Rydberg blockade on a king's graph with vacancies (10 atoms), at detuning Δ = 3

10 atoms sit on a square grid of spacing 1 (dots are empty):
  .  1  2  .  3
  4  5  6  7  8
  .  .  .  9 10
A radius of 1.6 blockades 19 pairs: 1–2, 1–4, 1–5, 1–6, 2–5, 2–6, 2–7, 3–7, 3–8, 4–5, 5–6, 6–7, 6–9, 7–8, 7–9, 7–10, 8–9, 8–10, 9–10. No such pair may be doubly excited. In units of half the Rabi frequency, H = −Σ σˣᵢ − Δk on the allowed configurations, where k counts excited atoms and Δ = 3. Bound the lowest energy E₀.

Bounds, including those on Hψ/ψ, ⟨k⟩ and the cliques' levels, are rounded outwards (lower ones down, upper ones up). Widths come from the printed bounds.

Keeping the blockade only inside the cliques {1,2,5,6}, {3}, {4}, {7,8,9,10} enlarges the space, which can only lower the energy. Each clique is then a superatom whose drive grows as √size, with lowest level −(3 + √(9 + 4×4))/2 = −4 and −(3 + √(9 + 4×1))/2 > −3.303, so E₀ ≥ −2×4 − 2×3.303 = −14.606.

Off-diagonal elements are ≤ 0, so E₀ ≥ min Hψ/ψ for any ψ > 0 (Barta). The N(k) configurations with k excitations leave at most F(k) atoms free to be excited. Take ψ = 1.47ᵏ. Then Hψ/ψ (last column) is lowest for an excited set that leaves the most free:
k | N | such a set | its free atoms | F | −k/1.47 − 3k − 1.47F ≥
0 | 1 | {} | {1…10} | 10 | −14.7
1 | 10 | {3} | {1,2,4,5,6,9,10} | 7 | −13.98
2 | 26 | {3,10} | {1,2,4,5,6} | 5 | −14.72
3 | 16 | {2,3,4} | {9,10} | 2 | −13.99
4 | 3 | {2,3,4,9} | {} | 0 | −14.73
So this ψ gives E₀ ≥ −14.73. From above, ψ = 3.9ᵏ weights the rows by N×15.21ᵏ ≈ 1, 152, 6015, 56,300, 160,560. The unrounded weights give ⟨k⟩ ≥ 3.691, so E₀ ≤ −(3 + 2/3.9)⟨k⟩ ≤ −12.96.

Now let ψ be any function of k. Barta gives E₀ ≥ −14.42 if every ratio r(k) = ψ(k+1)/ψ(k) has F(k)r(k) ≤ 14.42 − 3k − k/r(k−1). Rounding each down:
  r(0) = 14.42/10 → 1.442
  r(1) = (14.42 − 3 − 1/1.442)/7 → 1.532
  r(2) = (14.42 − 6 − 2/1.532)/5 → 1.422
  r(3) = (14.42 − 9 − 3/1.422)/2 → 1.655
and finally 14.42 − 12 − 4/1.655 ≈ 0.0031 ≥ 0. This is a tridiagonal eigenproblem with squared off-diagonals (k+1)F(k) = 10, 14, 15, 8. Rayleigh's upper bound replaces F(k) by its mean (k+1)N(k+1)/N(k), giving 10, 2²×26/10 ≈ 10.4, 3²×16/26 ≈ 5.54, 4²×3/16 ≈ 3.00.

Or each excited atom brings its own factor:
atoms | neighbours | factor | true occupation ≈
3 | 3: {7,8} | 2.84 | 0.91
4 | 4: {1,5} | 2.84 | 0.91
10 | 10: {7,8,9} | 1.78 | 0.65
1, 5 | 1: {2,4,5,6} | 0.26 | 0.001
2 | 2: {1,5,6,7} | 1.78 | 0.65
8 | 8: {3,7,9,10} | 0.26 | 0.001
9 | 9: {6,7,8,10} | 1.78 | 0.22
6 | 6: {1,2,5,7,9} | 1.78 | 0.22
7 | 7: {2,3,6,8,9,10} | 0.26 | <0.0001
Of the 56 configurations, none is worse than the first of these three:
  none excited, all free: −4×0.26 − 4×1.78 − 2×2.84 ≥ −13.840
  {3,10} excited, {1,2,4,5,6} free: −6 − 1/2.84 − 1/1.78 − 2×0.26 − 2×1.78 − 2.84 ≥ −13.834
  {4} excited, {2,3,6…10} free: −3 − 1/2.84 − 4×1.78 − 2.84 − 2×0.26 ≥ −13.833
So E₀ ≥ −13.840, against −14.73 with one factor.

Barta's and Rayleigh's bounds, each optimized separately, with parameters counted after symmetry and widths relative to the 1.5958 that driving provably gains below −12:
  ψ(k), from the two tridiagonal eigenvalues (4 parameters): [−14.4179, −12.9864], 90%
  a factor per excited atom (9 parameters): [−13.8271, −13.5741], 16%
  × a function of k (12 parameters): [−13.7582, −13.5748], 11%
  × a factor per free atom (18 parameters): [−13.6220, −13.5946], 1.7%
  × pair factors at distance 2 in the blockade graph (26 parameters): [−13.5980, −13.5958], 0.14%
  eigenvector (all 56 configurations): [−13.5959, −13.5958]

Eigenvectors also give E₀ ≥ −12.71 at Δ = 2.75 and −14.4952 at 3.25. By concavity in Δ, the ground state's ⟨k⟩ lies between 4(13.5958 − 12.71) = 3.5432 and 4(14.4952 − 13.5958) = 3.5976. So a measurement finds one of the 3 maximum independent sets with probability ≥ ⟨k⟩ − 3 ≥ 0.5432 (numerically 0.64).